Driven Jaynes–Cummings model with a Stark term and a Kerr term: lowest level of a sector

A doublet (σz = ±1, σ₊ = σ₋† = |↑⟩⟨↓|) couples to an untruncated oscillator a. In units of a's quantum,
H = a†a + σz − 0.25σz a†a + 0.02a†²a² + 0.4(aσ₊ + a†σ₋) + 0.25(σ₊ + σ₋).
Enclose the lowest energy E among the states that H connects to |0,↓⟩ (no quanta).

Bounds are rounded outwards (lower ones down, upper ones up). Gaps, misses and percentage errors come from the printed numbers.

aσ₊ annihilates |0,↓⟩, and σ₊ and a†σ₋ alternately generate |0,↓⟩, |0,↑⟩, |1,↓⟩, |1,↑⟩, |2,↓⟩, …. In this chain d(n) = ⟨n|H|n⟩ and β(n) = ⟨n−1|H|n⟩², counting sites from 0.
|j,↓⟩: d(2j) = j − 1 + 0.25j + 0.02j(j−1) = 0.02j² + 1.23j − 1, β(2j) = 0.16j.
|j,↑⟩: d(2j+1) = j + 1 − 0.25j + 0.02j(j−1) = 0.02j² + 0.73j + 1, β(2j+1) = 0.0625.
Thus d = −1, 1, 0.25, 1.75, 1.54, 2.54, 2.87, 3.37, … and β = 0, 0.0625, 0.16, 0.0625, 0.32, 0.0625, 0.48, 0.0625, ….

For any weight q > 0, a link can lower the energy by at most qψ(n)² + (β/q)ψ(n−1)², by a completed square. So H ≥ diag R, with R(n) = d(n) − q(n) − β(n+1)/q(n+1) and q(0) = 0. The weights q(2j) = 1.25j and q(2j+1) = 1.25 give
R(2j) = 0.02j² + 1.23j − 1 − 1.25j − 0.05 = 0.02j² − 0.02j − 1.05,
R(2j+1) = 0.02j² + 0.73j + 1 − 1.25 − 0.128 = 0.02j² + 0.73j − 0.378.
So R = −1.05, −0.378, −1.05, 0.372, −1.01, … and E ≥ R(0) = −1.05.

Now keep sites 0 to 3 exact. For the tail, q(2j) = j and q(2j+1) = 1 give
R(2j) = 0.02j² + 1.23j − 1 − j − 0.0625 = 0.02j² + 0.23j − 1.0625,
R(2j+1) = 0.02j² + 0.73j + 1 − 1 − 0.16 = 0.02j² + 0.73j − 0.16.
Beyond site 3, R(n) ≥ R(4) = −0.5225 ≥ x = −1.0329, so there the pivots of H − x, eliminated inwards by p(n) = d(n) − x − β(n+1)/p(n+1), are at least q(n). From q(4) = 2, rounding down:
p(3): 2.7829 − 0.32/2 → 2.6229
p(2): 1.2829 − 0.0625/2.6229 → 1.259
p(1): 2.0329 − 0.16/1.259 → 1.9058
p(0): 0.0329 − 0.0625/1.9058 → 0.0001
All are positive, so E ≥ −1.0329. The state ψ = (100, −13, 4) has Σψ² = 10185 and Σdψ² = −10000 + 169 + 4 = −9827, and the links subtract 2(1300√0.0625 + 52√0.16) ≥ 691.6, so ⟨H⟩ ≤ (−9827 − 691.6)/10185 ≤ −1.0327.

The coupling lowers the level by S = d(0) − E ≈ 0.0328. Each row is a separate certificate, whose pivots keep more digits than the worked ones.
last site kept | lower (pivots) | upper (chain cut there) | gap/S | time
1 | −1.0334 | −1.0307 | 0.082 | 2 ms
2 | −1.03287 | −1.03275 | 0.0037 | 2 ms
3 | −1.0327963 | −1.0327938 | 7.6e-5 | 3 ms
4 | −1.032795715 | −1.032795668 | 1.4e-6 | 3 ms

The bound −1.05 misses by 52% of S, of which 66% is ⟨R⟩ − R(0) and 34% the dropped squares. Uncertified, ⟨a†a⟩ ≈ 0.00172 and ⟨σz⟩ ≈ −0.966.

Second-order perturbation theory about site 0 gives −1 − 0.0625/2 ≈ −1.031250, which is too high by 4.7% of S. Fourth order adds (0.0625/2²)(0.0625/2 − 0.16/1.25) ≈ −0.001512, and the sum, −1.032762, is too high by 0.10% of S.

With the couplings scaled by λ, new round weights, and the miss and S taken from each row's upper bound:
λ | bound from the least R | E | its miss/S
0.25 | −1.00313 | [−1.00196, −1.00195] | 61%
0.5 | −1.01250 | [−1.00791, −1.00790] | 58%
1.5 | −1.0938 | [−1.0784, −1.0783] | 20%
2 | −1.2000 | [−1.1509, −1.1508] | 33%
3 | −1.4500 | [−1.4091, −1.4090] | 10%